Exactly solvable pieces for the spin-3/2 Heisenberg model on the trellis lattice, J = (−1, 2/3, 1)

Spins 3/2 sit on the infinite trellis lattice (3³.4²). Its 2D cell has two sites (A1, A2), and A1(1,0) is A1 shifted by (1,0) cells. Each cell's five bonds form three symmetry classes:
class 1, J₁ = −1: A1–A1(1,0), A2–A2(1,0) (making chains)
class 2, J₂ = 2/3: A1–A2, A1–A2(1,0) (making chains)
class 3, J₃ = 1: A1–A2(0,1) (making dimers)
H = Σ J Sᵢ·Sⱼ counts each bond once, with ħ = 1. Bound the ground-state energy per site, e.

Decimal bounds are rounded outwards (lower ones down, upper ones up). Gaps and percentages come from the printed numbers.

Let cₖ be the mean of ⟨S·S⟩ over class k. The classes have 1, 1 and 1/2 bonds per site, so e = −c₁ + (2/3)c₂ + (1/2)c₃. An operator inequality on a small piece, averaged over its symmetry copies, constrains c₁, c₂ and c₃ in any state. Minimizing e under such constraints gives a lower bound. A piece's sites are numbered as listed, and a sum of spins shares its letter with its quantum number.

Single bonds allow −15/4 ≤ c₁, c₂, c₃ ≤ 9/4, so e ≥ −53/8, with the optimum c = (9/4, −15/4, −15/4).

Stars.
(a) On the two-arm star {A1, A2, A2(0,1)}, K = S₂+S₃ and T = S₁+K give S₁·K = (1/2)T(T+1) − (1/2)K(K+1) − 15/8, with minimum −6 at (K, T) = (3, 3/2) (next −9/2 at (2, 1/2), then −7/2 at (3, 5/2)). Its bonds 1–2 (class 2) and 1–3 (class 3) give c₂ + c₃ ≥ −6, which the last optimum's −15/2 violates.
(b) On the three-arm star {A1, A2, A2(1,0), A2(0,1)}, K = S₂+S₃+S₄ and T = S₁+K give S₁·K = (1/2)T(T+1) − (1/2)K(K+1) − 15/8, with minimum −33/4 at (K, T) = (9/2, 3) (next −27/4 at (7/2, 2), then −21/4 at (5/2, 1)). Its bonds 1–2, 1–3 (class 2) and 1–4 (class 3) give 2c₂ + c₃ ≥ −33/4, which the last optimum's −45/4 violates.
By c₁ ≤ 9/4, (a) and (b), e = (−c₁) + (1/3)(c₂ + c₃) + (1/6)(2c₂ + c₃) ≥ −9/4 − 2 − 11/8 = −45/8, now at c = (9/4, −9/4, −15/4).

Simplices gain nothing, as c = (9/4, −9/4, −15/4) still satisfies the one inequality kept for these pieces: c₁ + 2c₂ ≥ −21/4, from equal weights on the triangle {A1, A2, A2(1,0)}.

Complete multipartite pieces gain nothing, as c = (9/4, −9/4, −15/4) still satisfies both inequalities kept for these pieces: 2c₁ + 2c₂ ≥ −12, from equal weights on the square {A1, A2, A1(−1,0), A2(1,0)} (opposite corners first); and 2c₁ + 2c₃ ≥ −12, from equal weights on the square {A1, A2(1,1), A1(1,0), A2(0,1)} (opposite corners first).

Pieces with weighted inner bonds.
(c) On the tailed triangle {A1, A2(0,1), A2, A2(1,0)}, K = S₃+S₄, L = S₂+K and T = S₁+L give 2S₁·L + S₃·S₄ = T(T+1) − L(L+1) + (1/2)K(K+1) − 15/2, with minimum −57/4 at (K, L, T) = (2, 7/2, 2) and (3, 9/2, 3) (next −53/4 at (1, 5/2, 1)). Its bonds 3–4 (class 1), 1–3, 1–4 (class 2) and 1–2 (class 3), counted with their weights, give c₁ + 4c₂ + 2c₃ ≥ −57/4, which the last optimum's −57/4 just meets.
They gain nothing, as c = (9/4, −9/4, −15/4) still satisfies all 77 inequalities kept for these pieces. The others aren't listed here.

Trial states give upper bounds.
Put A2 down and A1 up in every cell. Then 0 of 2, 2 of 2 and 1 of 1 bonds are antiparallel, so c = (9/4, −9/4, −9/4) and e ≤ −39/8 = −4.875.
On each antiparallel bond, with i up and j down, now apply exp(−2iθ SˣᵢSʸⱼ), and write s = sin θ, u = cos θ. These gates commute, and a partner of spin S shortens a site's mean spin by u^(2S). Summing 2S over a site's partners gives m = 9. With g = uᵐ⁻¹, a gated bond's ⟨S·S⟩ is multiplied by gᵢgⱼ + s(gᵢ + gⱼ), and any other's by u^(2S) for each partner that its ends don't share:
  c₁ = (9/4)u¹²
  c₂ = −(9/4)u¹⁶ − (9/2)su⁸
  c₃ = −(9/4)u¹⁶ − (9/2)su⁸
At s = 0.07, c ≈ (2.18466, −2.47217, −2.47217) and e ≤ −5.0688.

Each row keeps the pieces above it, except in the last column. Gaps run from the exact fractions above to the −5.0688 of the gated state, relative to its magnitude.
pieces added | inequalities kept for these pieces (the strongest for each left side) | e ≥ | gap | e ≥ from these and single bonds
single bonds | 6 | −6.6250 | 31% | −6.6250
stars | 13 | −5.6250 | 11% | −5.6250
simplices | 1 | −5.6250 | 11% | −6.6250
complete multipartite pieces | 2 | −5.6250 | 11% | −6.6250
pieces with weighted inner bonds | 77 | −5.6250 | 11% | −5.6250
The last column also rests on:
  for pieces with weighted inner bonds, e = (7/6)(−c₁) + (1/6)c₃ + (1/6)(c₁ + 4c₂ + 2c₃) ≥ −21/8 − 5/8 − 19/8 = −45/8
Of the inequalities kept in all rows together, 87 aren't printed above, as no bound in the table needs them.

So −5.6250 ≤ e ≤ −5.0688. The gated state leaves slack 0.0653 in c₁ ≤ 9/4, 1.0557 in (a) and 0.8335 in (b). Multiplied by 1, 1/3 and 1/6, that is 12%, 63% and 25% of the gap of 0.5562. With e ≤ −5.0688, single bonds and the lettered inequalities force c₁ ≥ 1.773; c₂ ≤ −1.415; c₃ ≤ −0.637.

Varying J₂ alone also uses:
  2c₂ ≥ −6, from equal weights on the two-arm star {A1, A2, A2(1,0)}
The bound is then a broken line:
J₂ | optimal c | e ≥
0 to 1 | (9/4, −9/4, −15/4) | −33/8 − (9/4)J₂
1 to 2 | (9/4, −3, −9/4) | −27/8 − 3J₂